7 repelling beads joined by 6 springs into a tree

Classical beads a to g move in three dimensions. Each of the springs ab, bc, bg, cd, ce, cf has the energy r²/2, and each of the 21 pairs of beads adds 1/r, r being their distance. Springs can cross. Enclose the lowest energy E₀.

Bounds are rounded outwards (lower ones down, upper ones up), the best c down, and energies in other dimensions up. Unless stated otherwise, gaps come from the printed bounds.

For any w > 0, 1/r ≥ m(w) − wr²/2 with m = (3/2)w^(1/3), and equality at w = 1/r³. Giving each pair a weight w leaves Σ m(w) plus a quadratic form in the positions, with the matrix Ω = L − L(w), where L is the springs' graph Laplacian and L(w) that of the weights. So Ω ⪰ 0 proves E₀ ≥ Σ m(w).

Equal weights. The degrees are 1, 3, 4, 1, 1, 1, 1, and det(λ − L) = λ(λ − 1)³(λ³ − 9λ² + 21λ − 7). Its lowest nonzero root, 0.3983, must cover the eigenvalue 7w of L(w), so w = 0.0569 and E₀ ≥ 12.11.

Paths. There are 6, 9, 6 pairs at graph distances D = 1, 2, 3. Try w = c/D³. By Cauchy–Schwarz a pair's r² is at most D times the sum of r² along a shortest path, so it loads each spring there by c/D², shared equally among such paths. The loads, divided by c, are
bc: 1 + 5/4 + 6/9 = 2.9167
cd ce cf: 1 + 3/4 + 2/9 = 1.9722
ab bg: 1 + 2/4 + 3/9 = 1.8333
Loads up to 1 keep Ω ⪰ 0, so c ≈ 0.3429. The unrounded c gives m ≈ 1.0499, 0.5249, 0.3500 and E₀ ≥ 13.12. Testing Ω directly allows c = 0.4698, for 14.57.

Free weights. E is convex in the Gram matrix of the beads, so its minimum in 6 dimensions is easy to find, and its unrounded distances give the best w, here rounded down.
pairs | D | r | w | m | r in 3D
ab bg | 1 | 1.231 | 0.536 | 1.2185 | 1.23
bc | 1 | 1.595 | 0.246 | 0.9399 | 1.60
cd ce cf | 1 | 1.277 | 0.48 | 1.1745 | 1.28
ac cg | 2 | 2.586 | 0.0578 | 0.5800 | 2.60
ag | 2 | 1.831 | 0.162 | 0.8177 | 1.81
bd be bf | 2 | 2.463 | 0.0669 | 0.6089 | 2.46–2.49
de df ef | 2 | 1.959 | 0.132 | 0.7637 | 1.94–1.97
ad ae af dg eg fg | 3 | 3.343 | 0.0267 | 0.4483 | 3.06–3.66
Ω has the diagonal 0.164, 1.481, 2.198, 0.136, 0.136, 0.136, 0.164, and exact elimination finds only the positive pivots 0.164, 0.169, 0.118, 0.003, 0.002, 0.0005. So E₀ ≥ 15.685. Weights of 14 digits (<0.01 s) give 15.697, and with the best of 150 descents in 3D,
15.697 ≤ E₀ ≤ 15.710.

Relative to the upper bound, the gap is 23% with equal weights, 16% with paths, 7.3% with the best c and 0.083% with free weights. The relaxed optimum spans 4 dimensions (numerically), with Σx² = 12.2, 1.92, 1.92, 1.68 along its principal axes. The trial has Σx² = 12.4, 3.50, 1.94. Of the gap, from unrounded values, 0.3% is the quadratic form Ω, and the tangents lose 99.7%, led by the rows of ad (96.5%), de (1.4%) and ag (1.1%). The best energies found in 1D (18.345) and in 2D (15.881) obey the same bound.